Casimir bounds for spins 3/2 on a Möbius ladder with 5 rungs

All 10 sites have spin s = 3/2. H = Σ J Sᵢ·Sⱼ over 15 bonds:
J = 2 on 1–6, 2–7, 3–8, 4–9, 5–10
J = 1 on 1–2, 1–10, 2–3, 3–4, 4–5, 5–6, 6–7, 7–8, 8–9, 9–10
Bound E₀, the lowest of its 1,048,576 energies, by splitting H into solvable pieces.

Bounds, including those in the coupled state's steps, are rounded outwards (lower ones down, upper ones up). Gaps, the slack and its shares come from the printed numbers.

If H is a sum of pieces, E₀ is at least the sum of their lowest eigenvalues. S(A) sums the spins on the sites A, so S(A)² = Σ s(s+1) + 2Σ Sᵢ·Sⱼ. Two such spins of sizes a and b, coupled to c (written a ⊗ b → c), have S(A)·S(B) = [c(c+1) − a(a+1) − b(b+1)]/2. Images are under the 20 symmetries generated by (2 10)(3 9)(4 8)(5 7) and (1 2 3 4 5 6 7 8 9 10).

Minimizing each bond, E₀ ≥ −10×(3/2)×(3/2 + 1) − 5×2×(3/2)×(3/2 + 1) = −75. That would need S₁·S(2,6,10) = −3×3.75 = −11.25, below its minimum −8.25.

A star is a site with some of its neighbours. A linear program shares the couplings among stars:
  0.5 S₁·S(2,6) ≥ −0.5×(3/2)×(3 + 1) = −3 [20 images]
Pairs in several pieces get their full J: 2×0.5 = 1 on 1–2; 4×0.5 = 2 on 1–6 (and pairs equivalent by symmetry). So E₀ ≥ −20×3 = −60. Bicliques such as S(1,5)·S(6,10) gain nothing.

Any state's mean energy bounds E₀ from above. A collinear state with 2, 4, 6, 8, 10 down satisfies every bond and gives −5×4.5 − 10×2.25 = −45. In a coupled state Sᵢ acts as gᵢS(A) (projection theorem), with g = 1 at first. Joining A to B adds the energy K times the product S(A)·S(B), where K = Σ J gᵢgⱼ over the bonds between them:
  Align S(1,5,7) to 9/2: g = 1/3.
  Align S(2,4,8) to 9/2: g = 1/3.
  S(1,5,7) with S₆, 9/2 ⊗ 3/2 → 3: product (12 − 24.75 − 3.75)/2 = −8.25, K = 2×(1/3) + 2×1×(1/3) = 4/3, energy −11; g scales by (24.75 − 8.25)/12 = 11/8 and −3/8.
  S(1,5,6,7) with S₉, 3 ⊗ 3/2 → 9/2: product (24.75 − 12 − 3.75)/2 = 4.5, K = 0, energy 0; g scales by (12 + 4.5)/24.75 = 2/3 and 1/3.
  S(2,4,8) with S₃, 9/2 ⊗ 3/2 → 3: product (12 − 24.75 − 3.75)/2 = −8.25, K = 2×1×(1/3) + 2×(1/3) = 4/3, energy −11; g scales by (24.75 − 8.25)/12 = 11/8 and −3/8.
  S(1,5,6,7,9) with S₁₀, 9/2 ⊗ 3/2 → 3: product (12 − 24.75 − 3.75)/2 = −8.25, K = 1×(11/36) + 2×(11/36) + 1×(1/3) = 1.25, energy −10.3125; g scales by (24.75 − 8.25)/12 = 11/8 and −3/8.
  S(1,5,6,7,9,10) with S(2,3,4,8), 3 ⊗ 3 → 0: product (0 − 12 − 12)/2 = −12, K = 3×1×(121/288)×(11/24) + 2×(121/288)×(11/24) + 2×(11/24)×(11/24) + 1×(11/24)×(11/24) > 1.59302, energy < −19.116.
So E₀ ≤ −2×11 − 10.3125 − 19.116 < −51.428, with S = 0.

method | certified E₀ | relative gap to −54.391
15 bonds | ≥ −75.000 | 38%
+ 40 stars | ≥ −60.000 | 10%
+ 5 bicliques | ≥ −60.000 | 10%
+ mixtures of S(A)², S(B)², S(A)·S(B) (0.1 s) | ≥ −60.000 | 10%
SDP, ⟨O†O⟩ ≥ 0 for O linear in the spins (5 moments, <0.1 s) | ≥ −75.001 | 38%
SDP, O quadratic (76 moments, 0.1 s) | ≥ −54.619 | 0.42%
collinear | ≤ −45.000 | 17%
coupled | ≤ −51.428 | 5.4%
matrix-product state (80 multiplets kept, S = 0, 0.9 s) | ≤ −54.391 | 0

Uncertified ⟨Sᵢ·Sⱼ⟩, averaged over images, in the matrix-product state (coupled state in brackets): −2.41 (−2.57) on 1–2, −3.02 (−2.57) on 1–6. The last split's slack, −54.391 + 60 = 5.609, divides among its pieces by how far their means in that state (from unrounded correlations) exceed their minima:
piece | mean | minimum | share with images
0.5 S₁·S(2,6) | −2.72 | −3 | 100%